One electron on the bare nuclei of C₃H₈OS (SMILES COCCS)

The 13 nuclei of C₃H₈OS are fixed by this idealized Z-matrix, in bohr and degrees:
C1
O2 C1 2.7
C3 O2 2.7 C1 112
C4 C3 2.9 O2 108 C1 180
S5 C4 3.45 C3 111 O2 180
H6 C1 2.05 O2 110 C3 60
H7 C1 2.05 O2 108 C3 180
H8 C1 2.05 O2 110 C3 −60
H9 C3 2.05 O2 109 C1 60
H10 C3 2.05 O2 109 C1 −60
H11 C4 2.05 C3 110 O2 55
H12 C4 2.05 C3 110 O2 −60
H13 S5 2.55 C4 97 C3 −65
One nonrelativistic electron in ℝ³ has H = −½Δ − Σ Zᵢ/rᵢ in atomic units. We enclose the deepest levels of this ion, C₃H₈OS⁴⁹⁺.

Bounds are rounded outwards (lower ones down, upper ones up). Percentages come from the printed numbers.

Near a nucleus Z, the other 12 attract by Φ + U₁ + U₂ + …, where the multipole Uₗ has the angular mean square (Mₗrˡ)²/(2l+1), so M₁ is the field. Its 1s level should be near e = −Z²/2 − Φ. Distances are shown rounded, but all sums use them unrounded.
O2: Φ = 2×6/2.7 + 6/4.53 + 16/7.63 + 2×1/3.91 + 1/3.86 + 2×1/3.89 + 1/4.93 + 1/5.003 + 1/7.98 ≈ 9.679, so e ≈ −41.679. The fields, 0.82 from C1, 0.82 from C3, 0.29 from C4, 0.27 from S5 and 8 more, combine to M₁ = 1.26; M₂ = 0.488 and M₃ = 0.196.
S5: Φ = 6/9.72 + 8/7.63 + 6/5.24 + 6/3.45 + 2×1/9.98 + 1/11.4 + 2×1/5.62 + 1/4.64 + 1/4.54 + 1/2.55 ≈ 6.022, so e ≈ −134.022. The fields, 0.50 from C4, 0.22 from C3, 0.15 from H13, 0.14 from O2 and 8 more, combine to M₁ = 1.06; M₂ = 0.191 and M₃ = 0.057.

Cutting space into disjoint balls and their exterior, with Neumann conditions, lowers every level. For a nucleus alone in a ball of radius d, the slopes of hydrogen's regular s and p solutions at Zd give floors, in units of Z²: S (d = 1) has its first two levels above −0.501×256 and −0.126×256; O (d = 0.7) has its first two levels above −0.503×64 and −0.181×64; C (d = 0.7) has no level under −0.522×36; H (d = 0.6) has no level under −2.557. In S5's ball the others attract by at most Σ Z/(distance − 1) ≈ 6/8.72 + 8/6.63 + 6/4.24 + 6/2.45 + 2×1/8.98 + 1/10.4 + 2×1/4.62 + 1/3.64 + 1/3.54 + 1/1.55, which rounds up to 7.8. The exterior's potential is harmonic, so it is lowest on some ball's surface. For each ball, here are that attraction, the floors under its first two levels, and the floor under the potential on its surface.
ball | others | first | second | surface
C1 | 11.5 | −30.3 | – | −20.1
O2 | 12.1 | −44.3 | −23.7 | −23.6
C3 | 14.8 | −33.6 | – | −23.4
C4 | 14.4 | −33.2 | – | −23.0
S5 | 7.8 | −136.1 | −40.1 | −23.8
H9 (the worst H) | 14.5 | −17.1 | – | −16.2
So at most 2 levels lie under ρ = −40.1, set by S5's second level, and the ground energy is at least −136.1, against −1250 for the united atom. The balls tried give no ρ a full hartree above the 1s levels of C, so those aren't enclosed.

With that count, Temple's lower bound lies about σ²/(−40.1 − e) under the energy of a trial function with variance σ². A plain 1s has σ² ≈ M₁²/Z² + 9M₂²/2Z⁴ + 45M₃²/Z⁶. The factor 1 + Σ Uₗ(1/(lZ²) + r/((l+1)Z)), over l ≤ L, cancels those multipoles and gains about 9M₁²/4Z⁴ + 15M₂²/2Z⁶ + 525M₃²/8Z⁸.
O2: σ² ≈ 1.26²/64 + 0.488²/910 + 0.196²/5825 ≈ 0.025, and with every remainder bounded it is at most 0.026, costing 0.026/1.58 = 0.016. Polarizing gains 0.00087 + 6.8×10⁻⁶ + 1.5×10⁻⁷, and leaves σ² ≤ 0.00029, 1.5×10⁻⁵, 6.3×10⁻⁶ for L = 1, 2, 3.
S5: σ² ≈ 1.06²/256 + 0.191²/14564 + 0.057²/372827 ≈ 0.0044, and with every remainder bounded it is at most 0.0044, costing 0.0044/93.9 = 4.7×10⁻⁵. Polarizing gains 3.9×10⁻⁵ + 1.6×10⁻⁸ + 5.0×10⁻¹¹, and leaves σ² ≤ 2.8×10⁻⁶, 2.1×10⁻⁸, 1.1×10⁻⁸ for L = 1, 2, 3.

Lehmann's method treats the 2 functions together: if (H−λ)(H−ρ) is negative on the span of m of them, m levels lie between λ and ρ. Terms between sites are bounded by Cauchy–Schwarz. This and Ritz's upper bounds take 0.2 s of interval arithmetic. The table has each level's enclosure without polarization, its widths before rounding as L grows, and the best enclosure.
level | near | L=0 | widths at L=1, 2, 3 | best | width/Φ
1 | S5 | [−134.021867, −134.021819] | 3×10⁻⁸, 2×10⁻¹⁰, 1×10⁻¹⁰ | [−134.021857975, −134.021857974] | 2×10⁻⁸%
2 | O2 | [−41.695, −41.678] | 0.0002, 9×10⁻⁶, 3×10⁻⁶ | [−41.679604, −41.679599] | 5×10⁻⁵%

To more digits O2's e is in [−41.6787139, −41.6787138], so level 2 lies between 0.000885 and 0.000891 below it. The balls' −136.1 was 1.6% too low.